From DQG towards DQG+T1+T2, one inequality at a time: the pentadienyl radical (C₅H₇) with C2–C3 at 2 Å, (7e, 7o)

The model geometry is planar C2v, with these bond lengths in Å: C1–C2, C4–C5 1.35; C2–C3, C3–C4 1.40; C1–H1, C5–H6 1.08; C1–H2, C5–H7 1.08; C2–H3, C4–H5 1.08; C3–H4 1.08. Angles: C4–C3–C2 124°, C1–C2–C3 124°, H3–C2–C3 117°, H1–C1–C2 121°, H2–C1–C2 122°. Dihedrals: C4–C3–C2–C1 180°, H1–C1–C2–C3 0°. From there C2–C3 is set to 2 Å, the pieces moving rigidly. H is the Coulomb Hamiltonian of 7 electrons in the 7 natural orbitals of a ²A″ CASSCF/6-31G solution, with 15 inner orbitals (15 a′) kept full. This finite model is defined by its integrals in double precision, and its lower bounds say nothing about the continuum.

Orbitals (Cs labels; main atomic weights):
1 (a′): σ(C2–C3); C2/C3 2p 76%, C3 2s 12%
2 (a″): π(C–C); C4 2p 34%, C5 2p 20%, C3 2p 19%
3 (a″): π(C1–C2); C1 2p 38%, C2 2p 34%
4 (a″): nonbonding π; C3 2p 56%, C5 2p 40%
5 (a″): π*(C1–C2); C1 2p 35%, C2 2p 33%, C4 2p 17%
6 (a″): π*(C–C); C4 2p 33%, C3 2p 19%, C2 2p 18%
7 (a′): σ*(C2–C3); C2 2p 35%, C3 2p 34%, C3 2s 14%

The determinant Φ with occupations |2221000⟩ and unpaired spins up lies at −193.1705 hartree. E is H's lowest doublet eigenvalue, in millihartree (mEh) from there, and −E will be called the correlation energy. Starting from the DQG lower bound, how much does each short violated inequality of type T1 or T2 buy?

Energy bounds are rounded outwards (lower ones down, upper ones up). The gaps and percentages that follow come from the printed numbers.

⟨H⟩ is linear in the one- and two-electron density matrices (the moments), so its minimum under conditions that every state obeys is a lower bound, here certified in interval arithmetic. The minimizing moments are called the optimum. With annihilators a, occupations n = a†a and their total N, ⟨B†B⟩ ≥ 0 for any linear combination B of monomials aa (D), a†a† (Q) or a†a (G). For aaa (T1) or a†aa (T2), the three-electron terms cancel in ⟨B†B + BB†⟩ ≥ 0. With S_z = S = 1/2, the sum rules are ⟨X(N↑ − 4)⟩ = ⟨X(N↓ − 3)⟩ = ⟨XS₊⟩ = 0 for X = 1 or a†a.

Full CI (404 ²A″ functions) gives a state Ψ with the leading weights |2221000⟩ 0.833, |0221002⟩ 0.029, |2121010⟩ 0.026, |2111110⟩ 0.019, |2201200⟩ 0.016, |2211100⟩ 0.011 and occupations 1.915, 1.904, 1.892, 1.000, 0.109, 0.094, 0.085. Ψ proves E ≤ −117.331 and is numerically exact, so a lower bound's gap to that is its own slack. DQG gives E ≥ −125.88, a gap of 7.3% of the correlation energy, and DQG+T1+T2 gives E ≥ −117.721 (0.33%, in 11 s). Each step below finds a few monomials that expose a violation in the last optimum, imposes the condition on all their combinations (a small block of its matrix), and minimizes again. Progress is given as a share of the way from DQG to DQG+T1+T2. Moments are uncertified, and those of the DQG optimum include the occupations 1.905, 1.902, 1.880, 1.000, 0.120, 0.097, 0.095.

Step 1. The optimum violates T1 on orbitals 1 [σ(C2–C3)], 5 [π*(C1–C2)] and 7 [σ*(C2–C3)]. For B = a₇↑a₅↑a₁↑ (braces are anticommutators), {B†, B} = n₁↑n₅↑n₇↑ + (1−n₁↑)(1−n₅↑)(1−n₇↑) = 1 − n₁↑ − n₅↑ − n₇↑ + n₁↑n₅↑ + n₁↑n₇↑ + n₅↑n₇↑ has the mean 0.001 in Ψ, but −0.004 in that optimum. Then E ≥ −125.86, up by 0.02, and 0.2% of the way.

Step 2. The optimum violates T1 on orbitals 1 [σ(C2–C3)], 4 [nonbonding π] and 7 [σ*(C2–C3)]. Take B₁ = a₇↓a₇↑a₄↑ and B₂ = a₇↑a₄↓a₁↑.
rounded mean of | Ψ | after step 1
{B₁†, B₁} = n₄↑n₇↑n₇↓ + (1−n₄↑)(1−n₇↑)(1−n₇↓) = 1 − n₄↑ − n₇↑ − n₇↓ + n₄↑n₇↑ + n₄↑n₇↓ + n₇↑n₇↓ | 0.0693 | 0.0665
{B₂†, B₂} = n₁↑n₄↓n₇↑ + (1−n₁↑)(1−n₄↓)(1−n₇↑) | 0.0061 | 0.0006
{B₁†, B₂} = −[n₇↑ + (1−n₇↑)]a†₄↑a†₇↓a₄↓a₁↑ = −a†₄↑a†₇↓a₄↓a₁↑ | 0.0152 | 0.0167
In the last column the cross term's size exceeds the Cauchy–Schwarz limit √(0.0665×0.0006) = 0.0063. For B = B₁ − 3B₂, ⟨B†B + BB†⟩ = 0.0665 + 9×0.0006 − 6×0.0167 = −0.0283, against 0.0330 in Ψ. Then E ≥ −125.84, up by 0.02, and 0.5% of the way.

Step 3. The optimum violates T2 on orbitals 1 [σ(C2–C3)], 4 [nonbonding π], 6 [π*(C–C)] and 7 [σ*(C2–C3)]. Take B₁ = a†₇↑a₆↑a₄↓ and B₂ = a†₁↑a₄↓a₄↑.
rounded mean of | Ψ | after step 2
{B₁†, B₁} = n₄↓n₆↑(1−n₇↑) + (1−n₄↓)(1−n₆↑)n₇↑ = n₇↑ + n₄↓n₆↑ − n₄↓n₇↑ − n₆↑n₇↑ | 0.0598 | 0.0569
{B₂†, B₂} = (1−n₁↑)n₄↑n₄↓ + n₁↑(1−n₄↑)(1−n₄↓) | 0.0046 | 0.0020
{B₁†, B₂} = −[n₄↓ + (1−n₄↓)]a†₁↑a†₆↑a₇↑a₄↑ = −a†₁↑a†₆↑a₇↑a₄↑ | −0.0094 | −0.0174
In the last column the cross term's size exceeds the Cauchy–Schwarz limit √(0.0569×0.0020) = 0.0107. For B = B₁ + 3B₂, ⟨B†B + BB†⟩ = 0.0569 + 9×0.0020 − 6×0.0174 = −0.0295, against 0.0448 in Ψ. Then E ≥ −125.83, up by 0.01, and 0.6% of the way.

Step 4. The optimum violates T2 on orbitals 1 [σ(C2–C3)], 2 [π(C–C)], 4 [nonbonding π] and 7 [σ*(C2–C3)]. Take B₁ = a†₁↓a₄↑a₂↓ and B₂ = a†₇↓a₄↓a₄↑.
rounded mean of | Ψ | after step 3
{B₁†, B₁} = (1−n₁↓)n₂↓n₄↑ + n₁↓(1−n₂↓)(1−n₄↑) = n₁↓ − n₁↓n₂↓ − n₁↓n₄↑ + n₂↓n₄↑ | 0.0612 | 0.0592
{B₂†, B₂} = n₄↑n₄↓(1−n₇↓) + (1−n₄↑)(1−n₄↓)n₇↓ | 0.0050 | 0.0021
{B₁†, B₂} = −[n₄↑ + (1−n₄↑)]a†₂↓a†₇↓a₄↓a₁↓ = −a†₂↓a†₇↓a₄↓a₁↓ | −0.0093 | −0.0169
In the last column the cross term's size exceeds the Cauchy–Schwarz limit √(0.0592×0.0021) = 0.0111. For B = B₁ + 3B₂, ⟨B†B + BB†⟩ = 0.0592 + 9×0.0021 − 6×0.0169 = −0.0233, against 0.0504 in Ψ. Then E ≥ −125.82, up by 0.01, and 0.7% of the way.

Step 5. The optimum violates T1 on orbitals 1 [σ(C2–C3)], 2 [π(C–C)], 4 [nonbonding π] and 7 [σ*(C2–C3)]. Take B₁ = a₇↓a₄↑a₁↓ and B₂ = a₇↑a₂↓a₁↓.
rounded mean of | Ψ | after step 4
{B₁†, B₁} = n₁↓n₄↑n₇↓ + (1−n₁↓)(1−n₄↑)(1−n₇↓) = 1 − n₁↓ − n₄↑ − n₇↓ + n₁↓n₄↑ + n₁↓n₇↓ + n₄↑n₇↓ | 0.0061 | 0.0037
{B₂†, B₂} = n₁↓n₂↓n₇↑ + (1−n₁↓)(1−n₂↓)(1−n₇↑) | 0.0028 | 0.0000
{B₁†, B₂} = [n₁↓ + (1−n₁↓)]a†₄↑a†₇↓a₇↑a₂↓ = a†₄↑a†₇↓a₇↑a₂↓ | −0.0011 | −0.0037
In the last column B₂ has a mean square of about zero, which by Cauchy–Schwarz leaves no room for such a cross term. For B = B₁ + B₂, ⟨B†B + BB†⟩ = 0.0037 + 0.0000 − 2×0.0037 = −0.0037, against 0.0067 in Ψ. Then E ≥ −125.82, with no visible gain.

Step 6. The optimum violates T1 on orbitals 1 [σ(C2–C3)], 4 [nonbonding π], 6 [π*(C–C)] and 7 [σ*(C2–C3)]. Take B₁ = a₇↑a₄↓a₁↑ and B₂ = a₇↑a₆↑a₁↓.
rounded mean of | Ψ | after step 5
{B₁†, B₁} = n₁↑n₄↓n₇↑ + (1−n₁↑)(1−n₄↓)(1−n₇↑) = 1 − n₁↑ − n₄↓ − n₇↑ + n₁↑n₄↓ + n₁↑n₇↑ + n₄↓n₇↑ | 0.0061 | 0.0042
{B₂†, B₂} = n₁↓n₆↑n₇↑ + (1−n₁↓)(1−n₆↑)(1−n₇↑) | 0.0028 | −0.0003
{B₁†, B₂} = [n₇↑ + (1−n₇↑)]a†₁↑a†₄↓a₆↑a₁↓ = a†₁↑a†₄↓a₆↑a₁↓ | −0.0012 | −0.0039
The last column's −0.0003 for B₂ is already impossible, and the cross term makes it worse. For B = B₁ + B₂, ⟨B†B + BB†⟩ = 0.0042 − 0.0003 − 2×0.0039 = −0.0039, against 0.0065 in Ψ. Then E ≥ −125.81, up by 0.01, and 0.9% of the way.

Step 7. The optimum violates T2 on orbitals 1 [σ(C2–C3)], 3 [π(C1–C2)] and 7 [σ*(C2–C3)]. For B = a†₃↓a₇↑a₁↑, {B†, B} = n₁↑(1−n₃↓)n₇↑ + (1−n₁↑)n₃↓(1−n₇↑) = n₃↓ − n₁↑n₃↓ + n₁↑n₇↑ − n₃↓n₇↑ has the mean 0.0010 in Ψ, but −0.0018 in that optimum. Then E ≥ −125.80, up by 0.01, and 1.0% of the way.

Step 8. The optimum violates T1 on orbitals 1 [σ(C2–C3)], 2 [π(C–C)], 4 [nonbonding π], 6 [π*(C–C)] and 7 [σ*(C2–C3)]. Take B₁ = a₆↑a₄↓a₁↑, B₂ = a₇↑a₄↓a₂↑ and B₃ = a₇↑a₄↓a₄↑.
rounded mean of | Ψ | after step 7
{B₁†, B₁} = n₁↑n₄↓n₆↑ + (1−n₁↑)(1−n₄↓)(1−n₆↑) = 1 − n₁↑ − n₄↓ − n₆↑ + n₁↑n₄↓ + n₁↑n₆↑ + n₄↓n₆↑ | 0.0584 | 0.0556
{B₂†, B₂} = n₂↑n₄↓n₇↑ + (1−n₂↑)(1−n₄↓)(1−n₇↑) | 0.0373 | 0.0372
{B₃†, B₃} = n₄↑n₄↓n₇↑ + (1−n₄↑)(1−n₄↓)(1−n₇↑) | 0.0044 | 0.0047
{B₁†, B₂} = [n₄↓ + (1−n₄↓)]a†₁↑a†₆↑a₇↑a₂↑ = a†₁↑a†₆↑a₇↑a₂↑ | −0.0103 | −0.0147
{B₁†, B₃} = [n₄↓ + (1−n₄↓)]a†₁↑a†₆↑a₇↑a₄↑ = a†₁↑a†₆↑a₇↑a₄↑ | 0.0094 | 0.0165
{B₂†, B₃} = [n₄↓n₇↑ − (1−n₄↓)(1−n₇↑)]a†₂↑a₄↑ = −(1 − n₄↓ − n₇↑)a†₂↑a₄↑ | 0.0049 | 0.0080
For B = B₁ + B₂ − 2B₃, the last column gives ⟨B†B + BB†⟩ = 0.0556 + 0.0372 + 4×0.0047 − 2×0.0147 − 4×0.0165 − 4×0.0080 = −0.0158, against 0.0355 in Ψ. Then E ≥ −125.77, up by 0.03, and 1.3% of the way.

Some later steps, taken in the same way:
step | type | the block's lowest eigenvalue | E ≥ | of the way | gap over −E
10 | T2 | −0.0031 | −125.71 | 2.1% | 7.1%
15 | T1 | −0.0018 | −125.53 | 4.3% | 7.0%
20 | T1 | −0.0015 | −125.46 | 5.1% | 6.9%
30 | T1 | −0.0018 | −125.35 | 6.5% | 6.8%
40 | T1 | −0.0014 | −125.24 | 7.8% | 6.7%

At step 10, withdrawing the block of step 1, 2, 3, 4, 5, 6, 7 or 8 would cost 0.01, 0.01, under 0.01, under 0.01, under 0.01, under 0.01, under 0.01 or 0.07 mEh. After step 40, the whole matrices still have an eigenvalue of −0.012 in T1 and −0.018 in T2.